Smearing bounds for a quantum plasma of three species

Point charges Z fill space on a rigid background of charge density −3/(4πr_s³), with Coulomb forces, in Hartree units. We bound the ground-state energy per particle, ε, at r_s = 0.02, 0.08, 0.8 and 8.

Species | Fixed share | Z | Mass | Statistics
A | 0.2 | 2 | 1 | Fermi, one flavour
B | 0.6 | 4 | 2 | Bose
C | 0.2 | 5 | 8 | Bose

Bounds are rounded outwards (lower ones down, upper ones up) unless marked ≈, and each species' trial energy is rounded up. Gaps come from the printed numbers.

Following Lieb and Narnhofer, smear each charge over a radius R, with a share Q(y) of it within yR. By Newton's theorem that lowers the repulsion, and with the self-energies Z²α/R added the electrostatic energy is positive. Here α = (1 + ∫₀¹Q²/y² dy)/2. The background costs ZβR²/(2r_s³) more, with β = ∫₀¹y² dQ. The best R = r_s∛(Zα/β) bounds the potential energy by −cZ^(5/3)/r_s, where c = (3/2)∛(α²β).

(a) The density ∝ y²(1 + 2y²)(1 − y³) has Q = (56/45)y⁵ + (16/9)y⁷ − (7/9)y⁸ − (56/45)y¹⁰, so Q²/y² = (3136/2025)y⁸ + (1792/405)y¹⁰ − (784/405)y¹¹ + (256/81)y¹² − (11872/2025)y¹³ + (49/81)y¹⁴ − (1792/405)y¹⁵ + (784/405)y¹⁶ + (3136/2025)y¹⁸. Then 2α = 1 + 3136/18225 + 1792/4455 − 196/1215 + 256/1053 − 848/2025 + 49/1215 − 112/405 + 784/6885 + 3136/38475 = 201443588/168358905, and β = 8/9 + 112/81 − 28/45 − 28/27 = 248/405. So ∛(α/β) = 0.9923 and c ≤ 0.9044.

(b) The density ∝ y²(1 + 2y²)(1 − y⁴) has Q = (693/668)y⁵ + (495/334)y⁷ − (385/668)y⁹ − (315/334)y¹¹, so Q²/y² = (480249/446224)y⁸ + (343035/111556)y¹⁰ + (223245/223112)y¹² − (204435/55778)y¹⁴ − (1099175/446224)y¹⁶ + (121275/111556)y¹⁸ + (99225/111556)y²⁰. Then 2α = 1 + 53361/446224 + 31185/111556 + 223245/2900456 − 13629/55778 − 1099175/7585808 + 121275/2119564 + 4725/111556 = 138937722/117105911, and β = 495/668 + 385/334 − 315/668 − 3465/4342 = 1355/2171. So ∛(α/β) = 0.9832 and c ≤ 0.9051.

(c) The density ∝ y³(1 + 3y²)(1 − y) has Q = (28/11)y⁶ − (24/11)y⁷ + (63/11)y⁸ − (56/11)y⁹, so Q²/y² = (784/121)y¹⁰ − (1344/121)y¹¹ + (4104/121)y¹² − (560/11)y¹³ + (6657/121)y¹⁴ − (7056/121)y¹⁵ + (3136/121)y¹⁶. Then 2α = 1 + 784/1331 − 112/121 + 4104/1573 − 40/11 + 2219/605 − 441/121 + 3136/2057 = 1741029/1470755, and β = 21/11 − 56/33 + 252/55 − 504/121 = 1141/1815. So ∛(α/β) = 0.9801 and c ≤ 0.9059.

The uniform ball has α = β = 3/5 and c = 9/10, the best of these. Here ⟨Z^(5/3)⟩ = 0.2 × 3.1748 + 0.6 × 10.079 + 0.2 × 14.620 = 9.6064, which one radius for all would raise to ∛(⟨Z²⟩²⟨Z⟩) = ∛(15.4² × 3.8) = 9.6592. Ideal Fermi seas bound the kinetic energy by (0.2 × 0.24634)/r_s² ≈ 0.049268/r_s². From above, fermions take the best of a Fermi sea and a polarized determinant of Gaussians on a bcc lattice while bosons take a Bogoliubov state or a bcc crystal of Gaussians. The species are either mixed but independent, or apart in neutral domains, and the table has each one's energy per particle.

r_s | 0.02 | 0.08 | 0.8 | 8
ε ≥, uniform balls of one radius | −311.5 | −101.0 | −10.79 | −1.086
ε ≥, (a) | −311.3 | −101.0 | −10.79 | −1.086
ε ≥, (b) | −311.6 | −101.0 | −10.80 | −1.087
ε ≥, (c) | −312.0 | −101.1 | −10.81 | −1.088
ε ≥, uniform balls with R ∝ ∛Z | −309.2 | −100.4 | −10.74 | −1.080
A mixed | 572.6 (sea) | 27.7 (sea) | −0.72 (crystal) | −0.137 (crystal)
B mixed | −129.3 (Bogoliubov) | −36.0 (Bogoliubov) | −7.32 (crystal) | −0.893 (crystal)
C mixed | −206.6 (crystal) | −78.0 (crystal) | −9.63 (crystal) | −1.020 (crystal)
ε ≤, mixed | −4.3 | −31.6 | −6.46 | −0.767
A apart | 2670.8 (sea) | 149.8 (sea) | −0.56 (sea) | −0.261 (crystal)
B apart | −148.4 (Bogoliubov) | −41.6 (Bogoliubov) | −8.32 (crystal) | −1.034 (crystal)
C apart | −247.8 (Bogoliubov) | −111.1 (crystal) | −14.71 (crystal) | −1.584 (crystal)
ε ≤, apart | 395.6 | −17.2 | −8.04 | −0.989
best gap/(0.9⟨Z^(5/3)⟩/r_s) | 71% | 64% | 25% | 8.4%

With each species in its own neutral domain, the kinetic bound becomes 0.22099/r_s², so ε ≥ 120.1 at r_s = 0.02. That exceeds the upper bound, so there they don't separate in that way.